Ising model on the maple-leaf lattice, with J₁, J₁′, J₁″, J₂″, J₃ and h

The infinite maple-leaf lattice consists of the integer points (x, y) with x + 3y not divisible by 7, with metric R² = x² + xy + y². Each site has a spin σ = ±1, and H = Σ J σᵢσⱼ − Σ h σᵢ, counting each pair once, with couplings labelled by symmetry class.

class | R² | example | pairs per site
1 | 1 | (1,0) to (2,0) | 1
1′ | 1 | (1,0) to (0,1) | 1
1″ | 1 | (0,1) to (1,1) | 1/2
2″ | 3 | (1,0) to (0,2) | 1/2
3 | 4 | (1,0) to (3,0) | 1

Bound the ground-state energy per site, E₀, for (J₁, J₁′, J₁″, J₂″, J₃, h) = (6, 5, 1, 7, 4, 9), (6, −2, 3, −3, −2, 1) and (5, 1, −4, 4, 1, 1).

With spatial averages M = ⟨σ⟩ and C = ⟨σᵢσⱼ⟩, the energy per site is E = J₁C₁ + J₁′C₁′ + (1/2)J₁″C₁″ + (1/2)J₂″C₂″ + J₃C₃ − hM. An inequality that holds in every state of a small cluster can be averaged over all the cluster's symmetry images. That makes it a linear constraint on these moments in any configuration, periodic or not. Below, a, b, c, … are the values on a cluster's sites, in order, and brackets give the classes of their pairs. Each step adds a constraint that the last optimum violates, and minimizes E again. The steps were picked from a wider search, with the final certificate known.

For (6, 5, 1, 7, 4, 9), E = −9M + 6C₁ + 5C₁′ + (1/2)C₁″ + (7/2)C₂″ + 4C₃. Term by term, E ≥ −28 at the moments (M, C₁, C₁′, C₁″, C₂″, C₃) = (1, −1, −1, −1, −1, −1).
On the pair a (1,0), b (0,1) [in class 1′], L₁ = ⟨(1−a)(1−b)⟩ = 1 − 2M + C₁′ ≥ 0. It was −2 at the last optimum; now linear programming gives E ≥ −19 at (0, −1, −1, −1, −1, −1).
On the equilateral triangle a (1,0), b (2,0), c (1,1) [all pairs in class 1], ⟨(a+b+c)²⟩ = 3 + 6C₁ ≥ 1, as the sum is odd, so L₂ = 1 + 3C₁ ≥ 0. It was −2; now E ≥ −15 at (0, −1/3, −1, −1, −1, −1).
On (1,0), (2,0), (3,0) [ab in class 1; bc in 1′; ac in 3], (a+b+c)² ≥ 1 gives L₃ = 1 + C₁ + C₁′ + C₃ ≥ 0. It was −4/3; now E ≥ −43/3 at (2/3, −1/3, 1/3, −1, −1, −1).
On (1,0), (0,2) [in class 2″], L₄ = ⟨(1−a)(1−b)⟩ = 1 − 2M + C₂″ ≥ 0. It was −4/3; now E ≥ −29/3 at (2/3, −1/3, 1/3, −1, 1/3, −1).
On (1,0), (3,0) [in class 3], L₅ = ⟨(1−a)(1−b)⟩ = 1 − 2M + C₃ ≥ 0. It was −4/3, but (1/3, −1/3, −1/3, −1, −1/3, −1/3) still reaches −29/3.
On (1,0), (0,1), (1,1) [ac in 1; ab in 1′; bc in 1″], (a+b+c)² ≥ 1 gives L₆ = 1 + C₁ + C₁′ + C₁″ ≥ 0. It was −2/3; now E ≥ −28/3 at (1/3, −1/3, −1/3, −1/3, −1/3, −1/3).
On a (1,0), b (2,0), c (1,1), d (0,2) [ab, ac, bc in 1; cd in 1′; ad in 2″; bd in 3], ⟨(a+b+c+d−1)²⟩ = 5 − 8M + 6C₁ + 2C₁′ + 2C₂″ + 2C₃ ≥ 1, so L₇ = 2 − 4M + 3C₁ + C₁′ + C₂″ + C₃ ≥ 0. It was −4/3; now E ≥ −17/2 at (0, 0, −1, 0, −1, 0).
On (1,0), (0,1), (0,2) [bc in 1; ab in 1′; ac in 2″], (a+b+c)² ≥ 1 gives L₈ = 1 + C₁ + C₁′ + C₂″ ≥ 0. It was −1; now E ≥ −42/5 at (1/5, 1/5, −3/5, −3/5, −3/5, −3/5).
On the rhombus a (1,0), b (0,1), c (1,1), d (0,2) [ac, bd in 1; ab, cd in 1′; bc in 1″; ad in 2″], ⟨(a+b+c+d−1)²⟩ = 5 − 8M + 4C₁ + 4C₁′ + 2C₁″ + 2C₂″ ≥ 1, so L₉ = 2 − 4M + 2C₁ + 2C₁′ + C₁″ + C₂″ ≥ 0. It was −4/5; now E ≥ −8 at (1/5, 1/5, −3/5, 1/5, −3/5, −3/5).
The certificate is E + 8 = (7/2)L₃ + (5/2)L₄ + (1/2)L₇ + (1/2)L₉, in which no term is negative. From above, a search of periodic cells suggests σ = −1 only at (0,−4), (2,−4), (3,−3), (4,−3), (1,−2), (4,−2), (5,−2), (−1,−1), (0,−1), (6,−1), (−4,0), (−2,0), (2,0), (3,0), (6,0), (8,0), (−5,1), (−4,1), (0,1), (3,1), (5,1), (8,1), (−3,2), (0,2), (2,2), (5,2), (9,2), (−3,3), (−1,3), (2,3), (6,3), (7,3), (−1,4), (0,4), (2,5), (3,5), (−2,6), (1,6), (−2,7), (−1,7), with periods (12,−4), (4,8) (96-site cell). Per cell 36 of 96, 76 of 96, 24 of 48, 40 of 48 and 76 of 96 pairs are antiparallel, and the moments are (1/6, 1/4, −7/12, 0, −2/3, −7/12), so −8 ≤ E₀ ≤ −91/12. The gap, (7/2)·(1/12) + (1/2)·(1/4) = 5/12, comes from L₃ = 1/12 and L₇ = 1/4. The search did not close it.
Relative to the ordering energy (a uniformly random configuration’s energy minus this one’s), 91/12, the gap went 269%, 151%, 98%, 89%, 27%, 27%, 23%, 12%, 11%, 5.5%, and dropping one constraint widens it to 19% (L₃), 14% (L₇) or 11% (L₉). Dropping just L₄ costs nothing. The simpler choice of σ = −1 only at (1,−2), (−1,−1), (0,−1), (−6,0), (−5,0), (−2,0), (2,0), (3,0), (6,0), (−5,1), (−4,1), (0,1), (3,1), (5,1), (−3,2), (0,2), (2,2), (5,2), (−1,3), (2,3), (−1,4), (0,4), with periods (9,−3), (3,6) (54-site cell) has moments (5/27, 1/9, −13/27, 1/9, −17/27, −13/27), so the certificate's nonzero term is L₃ = 4/27, and it lies (7/2)·(4/27) = 14/27 above the lower bound.

For (6, −2, 3, −3, −2, 1), E = −M + 6C₁ − 2C₁′ + (3/2)C₁″ − (3/2)C₂″ − 2C₃. With L₁ to L₉, E ≥ −59/6 at (5/6, −1/3, 1, −1, 1, 1).
On (0,1), (1,1) [in class 1″], L₁₀ = ⟨(1−a)(1−b)⟩ = 1 − 2M + C₁″ ≥ 0. It was −5/3; now E ≥ −9 at (0, −1/3, 1, −1, 1, 1).
On the sites of L₃, (a+b−c)² ≥ 1 gives L₁₁ = 1 + C₁ − C₁′ − C₃ ≥ 0. It was −4/3; now E ≥ −19/3 at (0, −1/3, 1, −1, 1, −1/3).
On the sites of L₆, (b+c−a)² ≥ 1 gives L₁₂ = 1 − C₁ − C₁′ + C₁″ ≥ 0. It was −2/3, but (0, −1/3, 1/3, −1, 1, 1/3) still reaches −19/3.
On (1,0), (2,0), (0,2) [ab in 1; ac in 2″; bc in 3], (a+b−c)² ≥ 1 gives L₁₃ = 1 + C₁ − C₂″ − C₃ ≥ 0. It was −2/3; now E ≥ −17/3 at (1/3, −1/3, 1, −1/3, 1, −1/3).
On the sites of L₈, (b+c−a)² ≥ 1 gives L₁₄ = 1 + C₁ − C₁′ − C₂″ ≥ 0. It was −4/3; now E ≥ −16/3 at (0, −1/3, 1/3, −1, 1/3, 1/3).
On a (0,−2), b (1,−2), c (2,−2), d (−1,−1), e (0,−1), f (1,−1), g (2,−1), k (−2,0), l (−1,0), m (1,0), o (2,0), p (−2,1), r (−1,1), s (0,1), t (1,1), u (−2,2), v (−1,2), w (0,2), add these lines, whose means follow the arrows:
  6(ab + ae + cf + cg + dk + kl + mo + ot + pu + ru + sw + vw) + 5(be + dl + fg + mt + pr + sv) → 102C₁
  −2(ad + bc + go + kp + tw + uv) − 3(ef + el + fm + lr + ms + rs) → −30C₁′
  5(bf + de + gm + lp + rv + st) → 30C₁″
  −6(al + ce + fo + kr + mw + su) → −36C₂″
  −4(ac + ak + co + ku + ow + uw) − 6(bl + dr + eg + ft + mv + ps) → −60C₃
Over 2¹⁸ states the least sum is −90, so L₁₅ = 15 + 17C₁ − 5C₁′ + 5C₁″ − 6C₂″ − 10C₃ ≥ 0. It was −8/3; now E ≥ −59/12 at (1/12, −1/3, 1/2, −5/6, 1/6, 1/6).
The certificate is E + 59/12 = (41/48)L₂ + (1/2)L₁₀ + (7/16)L₁₁ + (7/32)L₁₂ + (9/16)L₁₄ + (5/32)L₁₅. Take σ = −1 only at (0,−3), (3,−3), (0,−2), (2,−2), (0,−1), (1,−1), (5,−1), (−3,0), (−2,0), (−1,0), (1,0), (2,0), (3,0), (−1,1), (0,1), (5,1), (−2,2), (0,2), (2,2), (4,2), (6,2), (−3,3), (0,3), (2,3), (−2,4), (1,4), with periods (8,−5), (3,6) (54-site cell). Per cell 36 of 54, 16 of 54, 26 of 27, 10 of 27 and 24 of 54 pairs are antiparallel, and the moments are (1/27, −1/3, 11/27, −25/27, 7/27, 1/9), so −59/12 ≤ E₀ ≤ −131/27. The gap, (7/16)·(4/27) = 7/108, comes from L₁₁ = 4/27. The search did not close it.
Relative to the ordering energy, 131/27, the gap went 103%, 85%, 31%, 31%, 17%, 9.9%, 1.3%, and dropping one constraint widens it to 17% (L₂), 8.2% (L₁₀), 8.5% (L₁₁), 2.4% (L₁₂), 17% (L₁₄) or 9.9% (L₁₅). The simpler choice of σ = −1 only where 2x − y ≡ 1, 2, 3, 6, 9, 10, 15, 17, 19 mod 21 (18-site cell) has moments (0, −1/3, 1/3, −1, −1/9, 1/3), so the certificate's nonzero term is L₁₄ = 4/9, and it lies (9/16)·(4/9) = 1/4 above the lower bound.

For (5, 1, −4, 4, 1, 1), E = −M + 5C₁ + C₁′ − 2C₁″ + 2C₂″ + C₃. With L₁ to L₁₅, E ≥ −37/6 at (−1/6, −1/3, 1/3, 1, −1, −1).
On the sites of L₁₃, (a+b+c)² ≥ 1 gives L₁₆ = 1 + C₁ + C₂″ + C₃ ≥ 0. It was −4/3; now E ≥ −46/9 at (1/9, −1/3, 1/9, 1, −7/9, 1/9).
On the sites of L₆, (a−b+c)² ≥ 1 gives L₁₇ = 1 + C₁ − C₁′ − C₁″ ≥ 0. It was −4/9; now E ≥ −5 at (0, −1/3, −1/3, 1, −1/3, −1/3).
On the sites of L₁₅, add:
  −2(a + b + c + d + g + k + o + p + t + u + v + w) → −24M
  4(ab + ae + be + cf + cg + dk + dl + fg + kl + mo + mt + ot + pr + pu + ru + sv + sw + vw) → 72C₁
  2(ad + bc + ef + el + fm + go + kp + lr + ms + rs + tw + uv) → 24C₁′
  −3(bf + de + gm + lp + rv + st) → −18C₁″
  4(al + ce + fo + kr + mw + su) → 24C₂″
  3(bl + dr + eg + ft + mv + ps) + 2(ac + ak + co + ku + ow + uw) → 30C₃
Over 2¹⁸ states the least sum is −60, so L₁₈ = 10 − 4M + 12C₁ + 4C₁′ − 3C₁″ + 4C₂″ + 5C₃ ≥ 0. It was −4/3; now E ≥ −19/4 at (1/12, −1/3, −1/3, 1, −1/3, 0).
The certificate is E + 19/4 = (1/8)L₂ + (1/16)L₇ + (19/16)L₈ + L₁₇ + (3/16)L₁₈ + (7/16)(1 − C₁″). Take σ = −1 only where 8x + 3y ≡ 1, 2, 3, 5, 6, 10, 11, 17, 18, 22, 23, 25, 26, 27, 36, 37, 40, 41, 43, 44, 47, 48 mod 56 (48-site cell). Per cell 32 of 48, 32 of 48, 0 of 24, 16 of 24 and 24 of 48 pairs are antiparallel, which matches the optimum, so E₀ = −19/4.
Relative to the ordering energy, 19/4, the gap went 30%, 7.6%, 5.3%, 0, and dropping one constraint reopens it to 1.8% (L₂), 1.1% (L₇), 19% (L₈), 7.6% (L₁₇) or 5.3% (L₁₈). For general couplings the multipliers are (8J₁ + 8J₁′ − 8J₂″ − 12J₃ − h)/24 on L₂, (5h − 4J₃)/16 on L₇, (8J₂″ − 12J₃ − h)/16 on L₈, (J₂″ − 2J₁′)/2 on L₁₇, (4J₃ − h)/16 on L₁₈ and (16J₁′ − 8J₁″ − 8J₂″ − 12J₃ + 3h)/16 on (1 − C₁″). Varying h alone, the proof holds for 4/5 ≤ h ≤ 4. Above 4 the structure is beaten by σ = −1 only where x − 4y ≡ 1, 3, 4, 6, 12, 16 mod 21 (18-site cell), with moments (1/3, −1/3, −1/3, 1, −1/3, 1).

The searches whose results were kept took 1 s.